Bounds on the magnetization curve of the spin-3/2 Heisenberg antiferromagnet on a partly bond-decorated martini lattice, J = (1/2, 1)

Spins 3/2 sit on the infinite martini lattice with an extra site on each bond of one kind. Its 2D cell has seven sites (A1 to A3, B, C1 to C3), and B(0,−1) is B shifted by (0,−1) cells. Each cell's nine bonds form two symmetry classes:
class 1, J₁ = 1/2: A1–C1, A1–C2, A2–C1, A2–C3, A3–C2, A3–C3 (making hexagons)
class 2, J₂ = 1: A1–B(0,−1), A2–B, A3–B(−1,0) (original bonds, making three-arm stars)
H = Σ J Sᵢ·Sⱼ − h Σ Sᶻᵢ counts each bond once, with ħ = 1. Bound the ground-state energy per site e at every h ≥ 0, and the field h* at which all spins become polarized.

Decimal bounds and ranges are rounded outwards (lower ends down, upper ends up). Gaps and the trial energy's size come from the rounded bounds.

Let c₁, c₂ be the mean of ⟨S·S⟩ over each class, and m that of ⟨Sᶻ⟩, which by site letter is m = (3/7)m(A) + (1/7)m(B) + (3/7)m(C). Then e = (3/7)c₁ + (3/7)c₂ − hm. A piece with total spin T has Tᶻ ≤ T, so any rising line under its levels, plotted against T, is an operator inequality in Tᶻ. Averaged over the piece's symmetry copies, it holds for these means in any state. S₁, S₂, … are a piece's spins as listed, and a sum of spins shares its letter with its quantum number.

The bond A1–C1 has levels −15/4, −11/4, −3/4, 9/4 at T = 0, 1, 2, 3, so c₁ ≥ max[−15/4, m(A) + m(C) − 15/4, 2m(A) + 2m(C) − 19/4, 3m(A) + 3m(C) − 27/4].
The bond A1–B(0,−1) likewise gives c₂ ≥ max[−15/4, m(A) + m(B) − 15/4, 2m(A) + 2m(B) − 19/4, 3m(A) + 3m(B) − 27/4].
(a) On the three-arm star {B, A2, A1(0,1), A3(1,0)}, K = S₂+S₃+S₄ and T = S₁+K give S₁·K = (1/2)T(T+1) − (1/2)K(K+1) − 15/8. Its lowest level for each T is −15/4, −21/4, −27/4, −33/4, −17/4, 3/4, 27/4 at T = 0, 1, 2, 3, 4, 5, 6, and Tᶻ averages to 3m(A) + m(B). So
  3c₂ ≥ max[−33/4, 12m(A) + 4m(B) − 81/4, 15m(A) + 5m(B) − 97/4, 18m(A) + 6m(B) − 117/4].
(b) On the two-arm star {A1, C1, C2}, K = S₂+S₃ and T = S₁+K give S₁·K = (1/2)T(T+1) − (1/2)K(K+1) − 15/8. Its lowest level for each T is −9/2, −6, −7/2, 0, 9/2 at T = 1/2, 3/2, 5/2, 7/2, 9/2, and Tᶻ averages to m(A) + 2m(C). So
  2c₁ ≥ max[−6, (5/2)m(A) + 5m(C) − 39/4, (7/2)m(A) + 7m(C) − 49/4, (9/2)m(A) + 9m(C) − 63/4].
(c) The three-arm star {A1, C1, C2, B(0,−1)} has the levels of (a), and Tᶻ averages to m(A) + m(B) + 2m(C). So
  2c₁ + c₂ ≥ max[−33/4, 4m(A) + 4m(B) + 8m(C) − 81/4, 5m(A) + 5m(B) + 10m(C) − 97/4, 6m(A) + 6m(B) + 12m(C) − 117/4].

Minimizing e under these, with c₁ ≤ 9/4, c₂ ≤ 9/4, |m(A)| ≤ 3/2, |m(B)| ≤ 3/2 and |m(C)| ≤ 3/2, gives a broken line:
h | optimal c₁, c₂ | optimal m(A), m(B), m(C) | e ≥
0 to 30/13 | −11/4, −11/4 | 3/10, 7/10, 7/10 | −33/14 − (37/70)h
30/13 to 14/5 | −7/4, −11/4 | 1/2, 1/2, 1 | −27/14 − (5/7)h
14/5 to 63/19 | −3/4, −11/4 | 13/14, 1/14, 15/14 | −3/2 − (85/98)h
63/19 to 9/2 | 0, −11/4 | 1, 0, 5/4 | −33/28 − (27/28)h
9/2 to 41/8 | 9/8, −11/4 | 1, 0, 3/2 | −39/56 − (15/14)h
41/8 to 89/16 | 3/2, −17/12 | 7/6, 1/2, 3/2 | 1/28 − (17/14)h
89/16 to 13/2 | 63/40, −3/4 | 6/5, 4/5, 3/2 | 99/280 − (89/70)h
13/2 to 57/8 | 15/8, 1/4 | 4/3, 1, 3/2 | 51/56 − (19/14)h
above 57/8 | 9/4, 9/4 | 3/2, 3/2, 3/2 | 27/14 − (3/2)h
As e is concave in h, and its slope is at least −3/2, only the corners need proof, each by a positive combination of the inequalities. For example:
  h = 0: e = (3/14)c₂ + (3/14)(2c₁ + c₂) ≥ −33/56 − 99/56 = −33/14
  h = 9/2: e = (15/112)(c₂ − m(A) − m(B)) + (39/224)(c₂ − 2m(A) − 2m(B)) + (9/224)(3c₂ − 12m(A) − 4m(B)) + (3/28)(4c₁ − 9m(A) − 18m(C)) ≥ −225/448 − 741/896 − 729/896 − 27/8 = −309/56
  h = 57/8: e = (9/8)(−m(C)) + (9/56)(c₂ − 3m(A) − 3m(B)) + (15/56)(c₂ − 6m(A) − 2m(B)) + (3/28)(4c₁ − 9m(A) − 18m(C)) ≥ −27/16 − 243/224 − 585/224 − 27/8 = −981/112

Trial states give upper bounds. In the cone state the spins have azimuth 0° at A1, 0° at A2, 0° at A3, 180° at B, 180° at C1, 180° at C2, 180° at C3 in every cell, and one polar angle θ. So e ≤ −(27/14) sin²θ + (27/14) cos²θ − (3/2)h cos θ, which is least at cos θ = (7/36)h, up to 1.
State 1 has A1, A2 and A3 down and the rest up: c₁ = −9/4, c₂ = −9/4 and m = 3/14, so e ≤ −27/14 − (3/14)h.
State 2 has B down and the rest up: c₁ = 9/4, c₂ = −9/4 and m = 15/14, so e ≤ −(15/14)h.
State 3 has all spins up: c₁ = 9/4, c₂ = 9/4 and m = 3/2, so e ≤ 27/14 − (3/2)h.

The pieces are added one at a time below. Gaps are relative to 1.928, the size of the trial energy at h = 0. The last column is what the inequalities allow once e is at most the trial energy, before that is rounded.
h | e ≥ from bonds | with (a) | with (b) | with (c) | e ≤ | gap | m over its saturated value
0 | −3.215 | −2.786 | −2.465 | −2.358 | −1.928 (state 1) | 22% | ≤ 0.48
2 | −3.786 | −3.643 | −3.415 | −3.415 | −2.511 (cone) | 47% | 0.05 to 0.79
4 | −5.215 | −5.215 | −5.036 | −5.036 | −4.285 (state 2) | 39% | 0.32 to 0.96
6 | −7.500 | −7.372 | −7.275 | −7.275 | −7.071 (state 3) | 11% | 0.69 to 1.00

Above h = 57/8 the lower bound equals the polarized state's energy, so h* ≤ 57/8. The cone is lower than that state up to h = 36/7. Small tilts εu, with u = −3, −3, −3, 6, 1, 1, 1 on A1, A2, A3, B, C1, C2, C3, do better. As Σ(uᵢ − uⱼ)² is 96 and 243 by class, they change a cell's energy by ε²/2 times hΣSᵢuᵢ² − ΣJSᵢSⱼ(uᵢ − uⱼ)² = 99h − 2619/4, which is negative for h < 291/44. So 6.613 ≤ h* ≤ 7.125.